The best order of 7 unequal ions in a linear harmonic trap

7 classical particles move on the x axis: 5 of kind A (charge q = 1, trap energy 0.5x²) and 2 of kind B (charge q = 4, trap energy 2x² + 0.4x). A pair at distance r adds qq′/r. Find the order in the ground state, and enclose its energy E₀.

Bounds, including the cost of other orders, are rounded outwards (lower ones down, upper ones up), and the closest rival's energy down and its slack up. Percentages come from the printed bounds.

In a fixed order each pair energy is convex in x′ − x, so it lies above its tangent at trial positions, a constant force qq′/r². The particles then decouple. With G the net force on one from the others and the linear term, minimizing kx²/2 − Gx, where k = q, gives E ≥ E_trial − Σ (kx − G)²/(2k) for that whole order. Take AABBAAA at −3.02, −2.21, −1.07, 0.47, 1.55, 2.24, 3.02. For each later particle, a row gives the distance, the pair energy and the force on that particle.
A₁ | 0.81, 1.23457, 1.5242 | 1.95, 2.05128, 1.0519 | 3.49, 1.14613, 0.3284 | 4.57, 0.21882, 0.0479 | 5.26, 0.19011, 0.0361 | 6.04, 0.16556, 0.0274
A₂ | 1.14, 3.50877, 3.0779 | 2.68, 1.49254, 0.5569 | 3.76, 0.26596, 0.0707 | 4.45, 0.22472, 0.0505 | 5.23, 0.1912, 0.0366
B₃ | 1.54, 10.38961, 6.7465 | 2.62, 1.52672, 0.5827 | 3.31, 1.20846, 0.3651 | 4.09, 0.978, 0.2391
B₄ | 1.08, 3.7037, 3.4294 | 1.77, 2.25989, 1.2768 | 2.55, 1.56863, 0.6151
A₅ | 0.69, 1.44928, 2.1004 | 1.47, 0.68027, 0.4628
A₆ | 0.78, 1.28205, 1.6437
particle | G | kx | slack
A₁ | −3.0159 | −3.02 | 8.4×10⁻⁶
A₂ | −2.2684 | −2.21 | 0.0017
B₃ | −4.2036 | −4.28 | 0.00073
B₄ | 1.9105 | 1.88 | 0.00012
A₅ | 1.5675 | 1.55 | 0.00015
A₆ | 2.1852 | 2.24 | 0.0015
A₇ | 3.0247 | 3.02 | 1.1×10⁻⁵
The rows' pair energies sum to 5.00647 + 5.68319 + 14.10279 + 7.53222 + 2.12955 + 1.28205, and the trap adds 17.76410. The minimum for AABBAAA is therefore in [53.4961, 53.5004].

trial for AABBAAA | lower | upper | gap/E₀
equal spacing 1 from −2.9, matched to the equilibrium | 22 | 57 | 65%
equilibrium rounded to 0.1 | 52.56 | 53.57 | 1.9%
equilibrium rounded to 0.01 | 53.4961 | 53.5004 | 0.0080%
equilibrium rounded to 0.001 | 53.499932 | 53.499954 | 4.1×10⁻⁵%

The closest rival, ABBAAAA, taken at −2.88, −1.54, 0.03, 1.05, 1.67, 2.32, 3.09, has the unbalanced forces 0.002, 0.057, −0.078, −0.006, −0.008, 0.048, −0.025, so it can't go below its energy less its slack, 53.621 − 0.003 = 53.618. Certifying all 21 orders at their equilibria, in interval arithmetic, took 0.04 s. The table has the lowest 14 and the highest two.
rank | order | spacings | E, at least
1 | AABBAAA | 0.81, 1.15, 1.54, 1.08, 0.69, 0.78 | 53.499952
2 | ABBAAAA | 1.34, 1.56, 1.02, 0.62, 0.65, 0.77 | 53.620
3 | ABABAAA | 1.33, 1.06, 1.02, 1.07, 0.68, 0.78 | 53.701
4 | AABABAA | 0.80, 1.14, 1.03, 1.03, 1.16, 0.82 | 53.802
5 | AAABBAA | 0.77, 0.67, 1.05, 1.54, 1.18, 0.82 | 53.864
6 | ABAABAA | 1.32, 1.01, 0.59, 0.98, 1.16, 0.81 | 54.168
7 | BABAAAA | 1.10, 1.03, 1.01, 0.62, 0.65, 0.76 | 54.191
8 | BBAAAAA | 1.62, 0.99, 0.58, 0.59, 0.64, 0.76 | 54.305
9 | BAABAAA | 1.06, 0.60, 0.98, 1.06, 0.68, 0.78 | 54.435
10 | AAABABA | 0.77, 0.67, 1.04, 1.03, 1.04, 1.36 | 54.443
11 | AABAABA | 0.80, 1.13, 0.99, 0.59, 1.00, 1.35 | 54.54
12 | AAAABBA | 0.76, 0.64, 0.61, 0.99, 1.56, 1.37 | 54.71
13 | BAAABAA | 1.04, 0.58, 0.57, 0.96, 1.15, 0.81 | 54.97
14 | ABAAABA | 1.32, 1.00, 0.57, 0.57, 0.98, 1.34 | 54.98
20 | ABAAAAB | 1.31, 0.98, 0.56, 0.54, 0.56, 1.00 | 56.22
21 | BAAAAAB | 1.02, 0.56, 0.53, 0.53, 0.56, 1.00 | 57.08
The first equilibrium's energy is at most 53.499953. So 53.499952 ≤ E₀ ≤ 53.499953, and the ground state is AABBAAA. Any other order costs at least 0.12 more, about 0.22% of E₀.